Temple and Schur bounds for Mn₃Cu₂ as a strip of 3 edge-sharing triangles

Sites 1, 3, 5 are Mn²⁺ (s = 5/2); sites 2, 4 are Cu²⁺ (s = 1/2). H = Σ J Sᵢ·Sⱼ over 7 bonds (model values, cm⁻¹):
J = 35 on 1–2
J = 30 on 2–3, 3–4, 4–5
J = −20 on 2–4
J = 3 on 3–5
J = 2 on 1–3
Bound E(S), the lowest energy of total spin S, and find the ground state's spin.

Bounds are rounded outwards (lower ones down, upper ones up), and the squared elements w and the terms of Schur's sum are rounded up. Errors and differences come from the printed numbers.

With S(…) summing spins, H is H₀ = 35 S₁·S₂ + 3 S₃·S₅ + 30 S(3,5)·S₄ plus V = 2 S₁·S₃ + 30 S₂·S₃ − 20 S₂·S₄. If S(1,2), S(3,5) and S(3,4,5) have spins a, b and c, H₀ has Kambe's levels ε = 17.5 a(a+1) − 13.5 b(b+1) + 15 c(c+1) − 203.75. Piece by piece,
  2 S₃·S(1,2) ≥ −2×(5/2)×(3 + 1) = −20
  28 S₂·S₃ ≥ −28×(1/2)×(5/2 + 1) = −49
  −20 S₂·S₄ ≥ −20×(1/2)×(1/2) = −5
Pairs in several pieces get their full J: 28 + 2 = 30 on 2–3. So V ≥ −20 − 49 − 5 = −74.

By Weyl, a sector's nth level is at least its nth ε − 74; ρ is this bound for n = 2. Its first Kambe state has ⟨H⟩ = η ≥ E, where each bond of V adds J × projection factors × the dot product of the groups it joins. V's squared elements w to other states follow from 6j symbols, and only nonzero ones are listed. Temple gives E ≥ η − Σw/(ρ − η) if η < ρ. The Schur complement gives E ≥ L if L < ρ and Σ w/(ε − 74 − L) ≤ η − L.

S = 13/2, 8 multiplets: (a, b, c) = (2, 5, 9/2) at ε = −132.5, (3, 4, 7/2) at −27.5, (3, 5, 9/2) at −27.5, (2, 4, 9/2) at 2.5, …
  η = −132.5 + 2×(7/6)×(6/11)×9 + 30×(−1/6)×(6/11)×9 − 20×(−1/6)×(−1/11)×9 = −3263/22, between −148.32 and −148.31, and ρ = −101.5.
  To (3, 4, 7/2) at −27.5: w = (2 − 30)²×55/108 < 399.3
  To (3, 5, 9/2) at −27.5: w = (6×2 − 6×30 − 20)²×75/1936 < 1370
  To (2, 4, 9/2) at 2.5: w = (7×2 − 30)²×1/396 < 0.6465
  To (2, 5, 11/2) at 32.5: w = (7×2 − 30 − 2×20)²×25/2904 < 27
  To (3, 4, 9/2) at 107.5: w = (2 − 30)²×25/4752 < 4.125
  To (3, 5, 11/2) at 137.5: w = (2 − 30 − 2×20)²×5/726 < 31.85
  Temple: E ≥ −148.32 − 1832.9215/46.81 ≥ −187.5.
  Schur: L = −173.4 works, as 399.3/71.9 + 1370/71.9 + 0.6465/101.9 + 27/131.9 + 4.125/206.9 + 31.85/236.9 ≤ 5.56 + 19.06 + 0.01 + 0.21 + 0.02 + 0.14 = 25 ≤ 25.08.

S = 11/2, 12 multiplets: (a, b, c) = (2, 4, 7/2) at ε = −132.5, (2, 5, 9/2) at −132.5, (3, 4, 7/2) at −27.5, (3, 5, 9/2) at −27.5, …
  η = −132.5 + 2×(7/6)×(5/9)×7 + 30×(−1/6)×(5/9)×7 − 20×(−1/6)×(−1/9)×7 = −7855/54, between −145.47 and −145.46. The lowest ε is degenerate, so Weyl's E ≥ −206.5 stands.

S = 9/2, 16 multiplets: (a, b, c) = (2, 4, 7/2) at ε = −132.5, (2, 5, 9/2) at −132.5, (2, 3, 5/2) at −129.5, (2, 2, 5/2) at −48.5, …
  η = −132.5 + 2×(7/6)×(5/9)×(3/2) + 30×(−1/6)×(5/9)×(3/2) − 20×(−1/6)×(−1/9)×(3/2) = −2435/18, between −135.28 and −135.27. The lowest ε is degenerate, so Weyl's E ≥ −206.5 stands.

S = 7/2, 20 multiplets: (a, b, c) = (2, 4, 7/2) at ε = −132.5, (2, 5, 9/2) at −132.5, (2, 3, 5/2) at −129.5, (2, 2, 3/2) at −123.5, …
  η = −132.5 + 2×(7/6)×(5/9)×(−3) + 30×(−1/6)×(5/9)×(−3) − 20×(−1/6)×(−1/9)×(−3) = −2285/18, between −126.95 and −126.94. The lowest ε is degenerate, so Weyl's E ≥ −206.5 stands.

Diagonalization certifies −160.417 ≤ E(13/2) ≤ −160.416. Errors from that upper end, relative to η − E ≈ −148.31 + 160.416 = 12.106, with Schur and Ritz keeping the lowest Kambe states exactly:
  Weyl: ≥ −206.5 (381%)
  Temple: ≥ −187.5 (224%)
  1 state: ≥ −173.4 (107%), ≤ −148.31 (100%)
  3 states: ≥ −160.435 (0.16%), ≤ −160.347 (0.57%)
  5 states: ≥ −160.430 (0.12%), ≤ −160.380 (0.30%)
  7 states: ≥ −160.429 (0.11%), ≤ −160.382 (0.28%)
Second-order perturbation theory, −148.31 − 399.3/105 − 1370/105 − 0.6465/135 − 27/165 − 4.125/240 − 31.85/270 ≈ −165.5, is too low by 42% of η − E.

For other spins Weyl gives E(3/2) ≥ −206.5 from (2, 4, 7/2), E(5/2) ≥ −206.5 from (2, 4, 7/2), E(1/2) ≥ −203.5 from (2, 3, 5/2), E(15/2) ≥ −101.5 from (3, 5, 9/2), and no less for the rest. Schur improves that to E(3/2) ≥ −203.8 and E(1/2) ≥ −197.7. That leaves S = 1/2, 3/2, 5/2, 7/2, 9/2, 11/2 and 13/2 open. With every sector diagonalized, E(13/2) ≤ −160.416 and any other spin has E ≥ −159.74, so 13/2 is lowest, by at least 0.676 cm⁻¹.